A correlation in the three-state Potts ferromagnet on the medial martini lattice

The infinite medial martini lattice has sites A to F in each cell (x,y). The bonds are A–B, A–C, A–E(1,−1), A–F(0,−1), B–C, B–D, B–E, C–D, C–F, D–E, D–F, E–F(−1,0) and their translates, where a bare letter means cell 0. Each site has one of the colours a, b, c, and δᵢⱼ is 1 for equal colours and 0 otherwise. The Boltzmann weight has a factor (3/2)^δᵢⱼ for each bond. Bound ⟨δᵢⱼ⟩ on sites C and F, averaged over the lattice's symmetries, in any periodic Gibbs state.

Bounds are rounded outwards (lower ones down, upper ones up), and the gaps between them come from the printed numbers.

Averaging over lattice symmetries and permuting the colours keeps a state Gibbs. In a Gibbs state any finite set of free sites has Boltzmann probabilities given its boundary (the Dobrushin–Lanford–Ruelle equations), but the boundary's distribution is unknown. So any quantity's average lies between its least and greatest conditional mean, and terms that average to zero by symmetry may be added to it first. The tables give these conditional means, with one boundary state for each distinct row of means, and in each ⟨X⟩ is the wanted average.

Let site 0 = B be free, with the boundary 1 = A, 2 = C, 3 = D, 4 = E. Take X = (δ₀₁ + δ₀₄)/2 and Y = (δ₁₂ + δ₃₄)/2. By symmetry ⟨X⟩ = ⟨Y⟩.
boundary | odds a:b:c | X | Y | X + (1/7)(X − Y) | X + (2/5)(X − Y)
aaaa | 81:16:16 | 81/113 | 1 | 0.676 | 0.604
aaab | 27:12:8 | 39/94 | 1/2 | 0.403 | 0.381
aaba | 27:12:8 | 27/47 | 1/2 | 0.585 | 142/235
aabb | 9:9:4 | 9/22 | 1 | 25/77 | 0.173
aabc | 3:2:2 | 5/14 | 1/2 | 0.337 | 0.300
abab | 9:9:4 | 9/22 | 0 | 0.468 | 0.573
abac | 3:2:2 | 5/14 | 0 | 0.408 | 0.500
abbc | 2:3:2 | 2/7 | 0 | 0.327 | 0.400
abca | 3:2:2 | 3/7 | 0 | 0.490 | 0.600
X + (1/7)(X − Y) is least at aabb, so ⟨X⟩ ≥ 25/77. X + (2/5)(X − Y) is greatest at aaba, so ⟨X⟩ ≤ 142/235.

Let sites 0 = A and 1 = B be free, with the boundary 2 = C, 3 = E(1,−1), 4 = F(0,−1), 5 = D, 6 = E. Take X = δ₀₁, Y = (δ₀₂ + δ₁₆ + δ₅₆)/3 and V = δ₀₂. By symmetry ⟨X⟩ = ⟨Y⟩ and ⟨X⟩ = ⟨V⟩.
boundary | X | Y | V | X − (1/20)(X − Y) + (1/12)(X − V) | X + (1/5)(X − Y) + (3/16)(X − V)
aaaaa | 0.5644 | 0.7799 | 0.6698 | 0.566 | 0.502
aaaab | 51/103 | 0.312 | 0.648 | 0.473 | 0.503
aaaba | 51/103 | 0.389 | 0.648 | 0.477 | 0.488
aaabb | 21/50 | 0.6902 | 297/475 | 0.416 | 0.327
aaabc | 3/7 | 283/903 | 27/43 | 0.406 | 0.414
aabaa | 51/103 | 0.723 | 0.520 | 0.504 | 0.445
aabab | 7/15 | 229/855 | 47/95 | 0.454 | 0.501
aabac | 387/851 | 225/851 | 423/851 | 0.442 | 0.485
aabba | 7/15 | 94/285 | 47/95 | 0.457 | 0.489
aabbb | 62/141 | 91/141 | 22/47 | 0.448 | 0.393
aabbc | 3/7 | 5/19 | 9/19 | 0.417 | 0.453
aabca | 387/851 | 282/851 | 423/851 | 0.445 | 0.472
aabcb | 3/7 | 107/399 | 9/19 | 0.417 | 0.452
aabcc | 9/22 | 0.642 | 9/19 | 0.415 | 0.350
abbaa | 21/50 | 0.661 | 339/950 | 0.437 | 0.384
abbab | 62/141 | 2/9 | 1/3 | 0.438 | 0.5032
abbac | 9/22 | 89/418 | 141/418 | 77/190 | 0.462
abbba | 62/141 | 113/423 | 1/3 | 0.440 | 0.494
abbbb | 7/15 | 514/855 | 88/285 | 0.487 | 0.469
abbbc | 3/7 | 4/19 | 6/19 | 0.427 | 0.493
abbca | 9/22 | 113/418 | 141/418 | 0.408 | 0.450
abbcb | 3/7 | 89/399 | 6/19 | 0.428 | 0.491
abbcc | 162/415 | 0.591 | 132/415 | 0.406 | 0.364
abcaa | 3/7 | 201/301 | 113/301 | 0.445 | 0.391
abcab | 3/7 | 89/399 | 47/133 | 0.425 | 0.484
abcba | 3/7 | 110/399 | 47/133 | 0.427 | 0.473
abcbb | 3/7 | 80/133 | 44/133 | 0.445 | 0.412
abcbc | 3/7 | 2/9 | 1/3 | 0.426 | 0.488
X − (1/20)(X − Y) + (1/12)(X − V) is least at abbac, so ⟨X⟩ ≥ 77/190. X + (1/5)(X − Y) + (3/16)(X − V) is greatest at abbab, so ⟨X⟩ ≤ 0.5032.

Let sites 0 = A, 1 = B and 2 = C be free, with the boundary 3 = E(1,−1), 4 = F(0,−1), 5 = D, 6 = E, 7 = F. Take X = (δ₀₁ + δ₀₂)/2, Y = (δ₅₆ + δ₅₇)/2, V = (δ₀₃ + δ₀₄)/2 and W = δ₃₄. By symmetry ⟨X⟩ = ⟨Y⟩ and ⟨V⟩ = ⟨W⟩.
boundary | X | Y | V | W | X − (1/74)(X − Y) − (1/46)(V − W) | X + (3/43)(X − Y) + (1/293)(V − W)
aaaaa | 0.5253 | 1 | 0.5997 | 1 | 0.540 | 0.491
aaaab | 0.4896 | 1/2 | 0.5725 | 1 | 0.499 | 0.487
aaabb | 0.460 | 0 | 0.544 | 1 | 0.464 | 0.491
aaabc | 0.4591 | 0 | 0.5454 | 1 | 0.463 | 0.490
aabab | 0.4327 | 1/2 | 0.5173 | 1 | 0.444 | 0.426
aabac | 0.434 | 0 | 0.521 | 1 | 0.439 | 0.463
aabbb | 0.414 | 1 | 0.491 | 1 | 0.433 | 0.371
aabbc | 0.412 | 1/2 | 0.496 | 1 | 0.424 | 0.404
aabcc | 157/379 | 0 | 189/379 | 1 | 0.420 | 0.441
abaaa | 0.469 | 1 | 0.389 | 0 | 0.468 | 0.433
abaab | 0.4594 | 1/2 | 0.3871 | 0 | 0.452 | 0.458
abaac | 0.451 | 1/2 | 0.380 | 0 | 0.443 | 0.449
ababb | 169/369 | 0 | 95/246 | 0 | 0.443 | 0.4913
ababc | 0.4461 | 0 | 0.3780 | 0 | 0.432 | 0.479
abacc | 319/727 | 0 | 0.369 | 0 | 0.425 | 0.471
abcab | 0.43544 | 0 | 0.36888 | 0 | 0.422 | 0.467
abcac | 0.4259 | 1/2 | 0.3580 | 0 | 0.4191 | 0.422
abccc | 0.41978 | 1 | 0.34627 | 0 | 0.420 | 0.380
X − (1/74)(X − Y) − (1/46)(V − W) is least at abcac, so ⟨X⟩ ≥ 0.4191. X + (3/43)(X − Y) + (1/293)(V − W) is greatest at ababb, so ⟨X⟩ ≤ 0.4913.

Using every such identity gives a linear program for the boundary states' probabilities. Each row below adds one set of free sites, which replaces any that it contains. Gaps are relative to |⟨δᵢⱼ⟩ − 1/3|, the distance from random states, which is 0.114 at the last row's midpoint.
region added | unknowns | ⟨δᵢⱼ⟩ ≥ | ⟨δᵢⱼ⟩ ≤ | gap | time
each single site | 20 | 0.365 | 0.591 | 198% | 0.01 s
B, C | 20 | 0.376 | 0.567 | 168% | 0.01 s
A, B | 51 | 0.425 | 0.475 | 44% | 0.02 s
E(1,−1), A | 76 | 0.426 | 0.475 | 43% | 0.03 s
B, C, D | 69 | 0.426 | 0.475 | 43% | 0.03 s
A, B, C | 53 | 0.429 | 0.475 | 40% | 0.02 s
A, B, C, D | 35 | 0.430 | 0.475 | 39% | 0.02 s
A, B, C, D, E | 50 | 0.441 | 0.455 | 12% | 0.05 s
A, B, C, D, E, F | 56 | 0.442 | 0.455 | 11% | 0.1 s
B(0,−1), C(0,−1), D(0,−1), F(0,−1), A, B, C | 153 | 0.4453 | 0.4484 | 2.7% | 3 s

In row 8, the range is [0.435, 0.471] from one region and its own symmetries alone, the same with identities between single sites and [0.441, 0.455] with those between pairs. With the weight (3/2)^(δᵢⱼ) changed to w^(δᵢⱼ), row 8 gives [0.365, 0.366] at w = 8/7, [0.388, 0.391] at w = 5/4, [0.532, 0.629] at w = 2 and [0.642, 0.913] at w = 3.